Three particles on a line with contact forces, of masses 2, 2 and 3

In the 1D continuum (ħ = 1), three particles with masses 2, 2 and 3 have
H = p₁²/4 + p₂²/4 + p₃²/6 − δ(x₁₂) − 3δ(x₁₃) − δ(x₂₃).
E is the bottom of the spectrum at zero total momentum, with no exchange symmetry imposed. Here xᵢⱼ = xᵢ − xⱼ.

Final and intermediate bounds are rounded outwards (lower ones down, upper ones up). Percentage gaps come from the printed bounds.

1. Pairs. If the momentum k is conjugate to a separation x, the lowest level of ak² − gδ(x) is −g²/(4a). A sum of such terms is at least the sum of their minima, and repulsions can be dropped. If each particle splits its kinetic energy equally among its pairs, they get a = 1/4, 5/24, 5/24, and E ≥ −(1/(1/4) + 9/(5/24) + 1/(5/24))/4 = −13.

2. Better shares. Each of these momenta is conjugate to its pair's separation, and is squared using p₁ + p₂ + p₃ = 0:
k₁₂ = p₁/5 − 0.8p₂, k₁₂² = p₁²/5 + 0.8p₂² − 0.16p₃²
k₁₃ = 0.6p₁ − 0.4p₃, k₁₃² = 0.6p₁² − 0.24p₂² + 0.4p₃²
k₂₃ = 0.8p₂ − p₃/5, k₂₃² = −0.16p₁² + 0.8p₂² + p₃²/5
The kinetic energy is at least 0.221k₁₂² + 0.399k₁₃² + 0.211k₂₃², term by term:
p₁²: 0.2·0.221 + 0.6·0.399 − 0.16·0.211 ≤ 1/4
p₂²: 0.8·0.221 − 0.24·0.399 + 0.8·0.211 ≤ 1/4
p₃²: −0.16·0.221 + 0.4·0.399 + 0.2·0.211 ≤ 1/6
So E ≥ −(1/0.221 + 9/0.399 + 1/0.211)/4 ≥ −7.956.

3. Local energy. The kinks of ψ = exp(−0.2(5|x₁₂| + 18|x₁₃| + 6|x₂₃|)) cancel every δ. With the particles in a given order, ψ decays along each gap at a rate that sums the coefficients across it. Let Q = Σ (change of rate at a particle)²/(its mass). With rates in units of 0.2, Hψ/ψ = −0.02Q. Up to symmetry the orders are
123: rates 23, 24; Q = 23²/2 + 1²/2 + 24²/3 = 457
132: rates 23, 11; Q = 23²/2 + 12²/3 + 11²/2 = 373
213: rates 11, 24; Q = 11²/2 + 13²/2 + 24²/3 = 337
By Barta's inequality the worst order, 123, gives E ≥ −0.02·457 = −9.14.

4. The same ψ as a trial state. An order's weight is its relative multiplicity (1 unless marked) over the product of its rates:
Σ weights = 1/552 + 1/253 + 1/264 = 29/3036 ≤ 0.0095521,
Σ weights·Q = 457/552 + 373/253 + 337/264 ≥ 3.5787,
so E ≤ −0.02·3.5787/0.0095521 ≤ −7.493.

Result: −7.956 ≤ E ≤ −7.493. Relative to the trial state's total binding, 7.493, the gaps are 73.5% (equal shares), 6.2% (tuned shares) and 22.0% (local energy). Orders equivalent to 123 hold 19.0% of ψ², and those equivalent to 132, with the largest weight, hold 41.4%.

The same argument bounds each pair of fragments. Their largest Q add up to one of these values, each shown for one split:
23 and 1: 6²/2 + 6²/3 = 30
13 and 2: 18²/2 + 18²/3 = 270
12 and 3: 5²/2 + 5²/2 = 25
So the break-up threshold is at least −0.02·270 = −5.4, and the cluster is bound by at least 2.093.

Second case. Three particles with masses 3, 2 and 2 have
H = p₁²/6 + p₂²/4 + p₃²/4 − 4δ(x₁₂) − δ(x₁₃) − 6δ(x₂₃).

1. Pairs. If each particle splits its kinetic energy equally among its pairs, they get a = 5/24, 5/24, 1/4, and E ≥ −(16/(5/24) + 1/(5/24) + 36/(1/4))/4 = −56.4.

2. Better shares. Each of these momenta is conjugate to its pair's separation, and is squared using p₁ + p₂ + p₃ = 0:
k₁₂ = 2p₁/3 − p₂/3, k₁₂² = 2p₁²/3 + p₂²/3 − 2p₃²/9
k₁₃ = 0.6p₁ − 0.4p₃, k₁₃² = 0.6p₁² − 0.24p₂² + 0.4p₃²
k₂₃ = 3p₂/8 − 5p₃/8, k₂₃² = −15p₁²/64 + 3p₂²/8 + 5p₃²/8
The kinetic energy is at least 0.317k₁₂² + 0.1k₁₃² + 0.448k₂₃², term by term:
p₁²: (2/3)·0.317 + 0.6·0.1 − (15/64)·0.448 ≤ 1/6
p₂²: (1/3)·0.317 − 0.24·0.1 + (3/8)·0.448 ≤ 1/4
p₃²: −(2/9)·0.317 + 0.4·0.1 + (5/8)·0.448 ≤ 1/4
So E ≥ −(16/0.317 + 1/0.1 + 36/0.448)/4 ≥ −35.21.

3. Local energy. The kinks of ψ = exp(−1.2(4|x₁₂| + |x₁₃| + 5|x₂₃|)) cancel every δ. With rates in units of 1.2, Hψ/ψ = −0.72Q. Up to symmetry the orders are
123: rates 5, 6; Q = 5²/3 + 1²/2 + 6²/2 = 161/6
132: rates 5, 9; Q = 5²/3 + 4²/2 + 9²/2 = 341/6
213: rates 9, 6; Q = 9²/2 + 3²/3 + 6²/2 = 123/2
By Barta's inequality the worst order, 213, gives E ≥ −0.72·(123/2) = −44.28.

4. The same ψ as a trial state.
Σ weights = 1/30 + 1/45 + 1/54 = 2/27 ≤ 0.074075,
Σ weights·Q = (161/6)/30 + (341/6)/45 + (123/2)/54 = 89/27 ≥ 3.2962,
so E ≤ −0.72·3.2962/0.074075 ≤ −32.03.

Result: −35.21 ≤ E ≤ −32.03. Relative to the trial state's total binding, 32.03, the gaps are 76.1% (equal shares), 9.9% (tuned shares) and 38.2% (local energy). Orders equivalent to 213 hold 25.0% of ψ², and those equivalent to 123, with the largest weight, hold 45.0%.

The same argument bounds each pair of fragments. Their largest Q add up to one of these values, each shown for one split:
23 and 1: 5²/2 + 5²/2 = 25
13 and 2: 1²/3 + 1²/2 = 5/6
12 and 3: 4²/3 + 4²/2 = 40/3
So the break-up threshold is at least −0.72·25 = −18, and the cluster is bound by at least 14.03.

Third case. Three particles with masses 3, 2 and 2 have
H = p₁²/6 + p₂²/4 + p₃²/4 − 2δ(x₁₂) − 4δ(x₁₃) − δ(x₂₃).

1. Pairs. If each particle splits its kinetic energy equally among its pairs, they get a = 5/24, 5/24, 1/4, and E ≥ −(4/(5/24) + 16/(5/24) + 1/(1/4))/4 = −25.

2. Better shares. Each of these momenta is conjugate to its pair's separation, and is squared using p₁ + p₂ + p₃ = 0:
k₁₂ = p₁/5 − 0.8p₂, k₁₂² = p₁²/5 + 0.8p₂² − 0.16p₃²
k₁₃ = 0.35p₁ − 0.65p₃, k₁₃² = 0.35p₁² − 0.2275p₂² + 0.65p₃²
k₂₃ = 3p₂/4 − p₃/4, k₂₃² = −3p₁²/16 + 3p₂²/4 + p₃²/4
The kinetic energy is at least 0.283k₁₂² + 0.395k₁₃² + 0.151k₂₃², term by term:
p₁²: 0.2·0.283 + 0.35·0.395 − (3/16)·0.151 ≤ 1/6
p₂²: 0.8·0.283 − 0.2275·0.395 + (3/4)·0.151 ≤ 1/4
p₃²: −0.16·0.283 + 0.65·0.395 + (1/4)·0.151 ≤ 1/4
So E ≥ −(4/0.283 + 16/0.395 + 1/0.151)/4 ≥ −15.32.

3. Local energy. The kinks of ψ = exp(−0.2(12|x₁₂| + 24|x₁₃| + 5|x₂₃|)) cancel every δ. With rates in units of 0.2, Hψ/ψ = −0.02Q. Up to symmetry the orders are
123: rates 36, 29; Q = 36²/3 + 7²/2 + 29²/2 = 877
132: rates 36, 17; Q = 36²/3 + 19²/2 + 17²/2 = 757
213: rates 17, 29; Q = 17²/2 + 12²/3 + 29²/2 = 613
By Barta's inequality the worst order, 123, gives E ≥ −0.02·877 = −17.54.

4. The same ψ as a trial state.
Σ weights = 1/1044 + 1/612 + 1/493 = 41/8874 ≤ 0.0046203,
Σ weights·Q = 877/1044 + 757/612 + 613/493 ≥ 3.3203,
so E ≤ −0.02·3.3203/0.0046203 ≤ −14.37.

Result: −15.32 ≤ E ≤ −14.37. Relative to the trial state's total binding, 14.37, the gaps are 74.0% (equal shares), 6.6% (tuned shares) and 22.1% (local energy). Orders equivalent to 123 hold 20.7% of ψ², and those equivalent to 213, with the largest weight, hold 43.9%.

The same argument bounds each pair of fragments. Their largest Q add up to one of these values, each shown for one split:
23 and 1: 5²/2 + 5²/2 = 25
13 and 2: 24²/3 + 24²/2 = 480
12 and 3: 12²/3 + 12²/2 = 120
So the break-up threshold is at least −0.02·480 = −9.6, and the cluster is bound by at least 4.77.